A Delsarte–Yudin test of a cyclic code of length 12 and dimension 9 over GF(2) as a ground state of −r on S¹¹

N = 512 classical particles lie on the unit sphere in ℝ¹², and r is the chord between two. The energy E sums −r over all 130816 pairs, and E₀ is its minimum. The candidate is the sequences of length 12 over GF(2) that obey the linear recurrence with characteristic polynomial z⁹ + z⁶ + z³ + 1, with each symbol replaced by ±1 and the whole vector normalized.

Bounds are rounded outwards (lower ones down, upper ones up). Unlike other decimals, differences from a bound (also as percentages) use its printed value, and shares of the slack are rounded so that they add up.

Words that differ in w places have the inner product 1 − (1/6)w. The code is linear, and listing it gives each word's partners as 18 at w = 2, 111 at w = 4, 252 at w = 6, 111 at w = 8, 18 at w = 10, 1 at w = 12.

With t = x·y = 1 − r²/2, a pair has f(t) = −(2 − 2t)^(1/2). The zonal polynomials of S¹¹ are P₁ = t, P₂ = (12t² − 1)/11, P₃ = (14t³ − 3t)/11, P₄ = (224t⁴ − 84t² + 3)/143, P₅ = (288t⁵ − 160t³ + 15t)/143, P₆ = (384t⁶ − 288t⁴ + 48t² − 1)/143, P₇ = (528t⁷ − 504t⁵ + 126t³ − 7t)/143, … Decimals are calculated from unrounded values, and then rounded.
t | partners n | f | P₂ | P₃ | P₄ | P₅
−1 | 1 | −2 | 1 | −1 | 1 | −1
−2/3 | 18 | −1.825742 | 13/33 | −58/297 | 73/1053 | −14/3861
−1/3 | 111 | −1.632993 | 1/33 | 13/297 | −289/11583 | −7/3861
0 | 252 | −1.414214 | −1/11 | 0 | 3/143 | 0
1/3 | 111 | −1.154701 | 1/33 | −13/297 | −289/11583 | 7/3861
2/3 | 18 | −0.8164966 | 13/33 | 58/297 | 73/1053 | 14/3861
So E/N = ½ Σ n f = −357.6881. The candidate's structure factors S_k = 1 + Σ n P_k are S₁ = 0, S₂ = 0, S₃ = 0, S₄ = 16384/3861, S₅ = 0, S₆ = 17920/11583, S₇ = 0, so it's a 3-design. Any configuration's S_k are sums of squares, and for h = Σ c_k P_k,
2E/N = 512c₀ − h(1) + Σ n (f − h) + Σ_(k≥1) c_k S_k.
A bound needs h ≤ f and c₁, c₂, … ≥ 0.

In an ideal 6-design, the 511 partners would have Σt = −1, Σt² = 125/3, Σt³ = −1, Σt⁴ = 57/7, Σt⁵ = −1, Σt⁶ = 13/7. Radau quadrature puts them at −1 and the roots of 9968t³ + 1134t² − 1869t − 81, that is at −1, −0.4735, −0.0426, 0.4024, with weights 0.32, 86.99, 292.06, 131.63. Let h touch f nearby. The divided differences of f at −1, −1/2, −1/2, 0, 0, 1/3, 1/3 start, order by order, with −2, 0.5358984, 0.08290377, 0.03374467, 0.0186876, 0.01594212, 0.01556305.
Newton's products expand as
t + 1 = 1 + P₁
(t + 1)(t + 1/2) = 7/12 + (3/2) P₁ + (11/12) P₂
(t + 1)(t + 1/2)² = 5/12 + (41/28) P₁ + (11/6) P₂ + (11/14) P₃
(t + 1)(t + 1/2)²t = 41/336 + (19/28) P₁ + (143/96) P₂ + (11/7) P₃ + (143/224) P₄
(t + 1)(t + 1/2)²t² = 19/336 + (75/224) P₁ + (11/12) P₂ + (715/504) P₃ + (143/112) P₄ + (143/288) P₅
(t + 1)(t + 1/2)²t²(t − 1/3) = 73/8064 + (17/224) P₁ + (77/288) P₂ + (451/756) P₃ + (143/168) P₄ + (715/864) P₅ + (143/384) P₆
So h = −1.398358 + 0.7288656 P₁ + 0.1844717 P₂ + 0.08778052 P₃ + 0.04553183 P₄ + 0.02079485 P₅ + 0.005795616 P₆. The slack f − h = (t + 1)(t + 1/2)²t²(t − 1/3)² f⁽⁷⁾(ξ)/5040 is nonnegative, like every derivative of f. Hence E₀/N ≥ (512c₀ − h(1))/2 ≈ (512 × (−1.398358) − (−0.325118))/2, and
−357.818 ≤ E₀/N ≤ −357.688.

These bounds differ by 0.130, which is 30% of the 0.430 saved over random positions. Of the slack, 0.2% comes from t = −2/3, 0.4% from t = −1/3, 21.1% from t = 2/3, 74.8% from S₄ and 3.5% from S₆.

Lower degrees give −361.7 (degree 1, contacts at −0.002), −359.1 (degree 2, contacts at −1, 0.08), −357.96 (degree 3, contacts at −0.297, 0.275), −357.87 (degree 4, contacts at −1, −0.22, 0.324) and −357.82 (degree 5, contacts at −0.497, −0.057, 0.397).